Ground state of 6 logarithmic charges on the half-line x > −3 beside 2 fixed charges

6 classical unit charges move on the half-line x > −3, with the pair energy −ln|x − x′|. Each also has the energy U(x) = x − 3 ln|x + 3| − 3 ln|x|, from a uniform field, a charge 3 fixed at −3 and a charge 3 fixed at 0. Find the lowest energy E₀, and how many charges lie on each side of 0.

Bounds, including the cost of any other n, are rounded outwards (lower ones down, upper ones up). Gaps come from the printed bounds.

With the order fixed, and the number n of charges left of 0, every term is convex, so the energy lies above its tangent plane and a stationary point is that sector's minimum. Following Stieltjes, let y = Π(x − x_i). The force on x_i from the other mobile charges is y″/(2y′), and must equal U′ = 1 − 3/(x + 3) − 3/x. So (x² + 3x)y″ + (−2x² + 6x + 18)y′ vanishes at all 6 zeros of y, and is a multiple of y. The leading power fixes the factor as −12x + λ, with λ still free.

Moving −12xy to the left leaves a tridiagonal eigenvalue problem for λ:
1 ↦ 12x
x ↦ 10x² + 6x + 18
x² ↦ 8x³ + 14x² + 42x
x³ ↦ 6x⁴ + 24x³ + 72x²
x⁴ ↦ 4x⁵ + 36x⁴ + 108x³
x⁵ ↦ 2x⁶ + 50x⁵ + 150x⁴
x⁶ ↦ 66x⁶ + 198x⁵
The leading minors of λ minus this matrix, by the three-term recursion, are
λ
λ² − 6λ − 216
λ³ − 20λ² − 552λ + 3024
λ⁴ − 44λ³ − 648λ² + 19728λ + 51840
λ⁵ − 80λ⁴ + 288λ³ + 56016λ² − 300672λ − 3825792
λ⁶ − 130λ⁵ + 3688λ⁴ + 68016λ³ − 2712672λ² − 628992λ + 160185600
λ⁷ − 196λ⁶ + 11872λ⁵ − 143712λ⁴ − 7315776λ³ + 156225024λ² + 320765184λ − 9057235968

The last has 7 real roots. Each gives a y with a different n, as isolating its zeros in interval arithmetic shows, so every sector is covered. Σx and E use the unrounded zeros.
λ | Σx | zeros | n | E, at least
−23.42 | 44.71 | 1.841, 3.455, 5.428, 7.865, 10.952, 15.169 | 0 | −52.3448
−7.628 | 36.814 | −2.031, 2.564, 4.606, 7.076, 10.184, 14.416 | 1 | −55.065775
8.37 | 28.815 | −2.273, −1.543, 3.576, 6.156, 9.317, 13.582 | 2 | −54.3476
25.298 | 20.351 | −2.415, −1.853, −1.17, 4.939, 8.255, 12.595 | 3 | −50.2841
43.688 | 11.156 | −2.513, −2.053, −1.507, −0.898, 6.788, 11.339 | 4 | −42.7581
63.831 | 1.085 | −2.587, −2.2, −1.74, −1.231, −0.703, 9.545 | 5 | −31.5214
85.862 | −9.931 | −2.645, −2.313, −1.918, −1.477, −1.015, −0.563 | 6 | −16.1994
Each sector attains its E, so −55.065775 ≤ E₀ ≤ −55.065774, with n = 1. Any other n costs at least 0.71 more. For n = 1, y ≈ x⁶ − 36.81x⁵ + 480.9x⁴ − 2576x³ + 3693x² + 10561x − 24921.

Cluster bounds, for comparison. Averaging over all subsets of m charges, E is 30/(m(m − 1)) times the mean energy of a subset in the weaker field tU, with t = (m − 1)/5. The same equation gives a subset's minimum. The last column is the gap per pair, relative to the unit coupling.
m | t | best positions | minimum | factor | lower bound | gap
2 | 1/5 | −1.984, 9.403 | −4.22465 | 15 | −63.370 | 55%
3 | 2/5 | −2.012, 4.866, 11.785 | −12.02223 | 5 | −60.112 | 34%
4 | 3/5 | −2.023, 3.544, 7.428, 13.042 | −23.14682 | 5/2 | −57.868 | 19%
5 | 4/5 | −2.028, 2.923, 5.603, 9.047, 13.847 | −37.50899 | 3/2 | −56.264 | 8.0%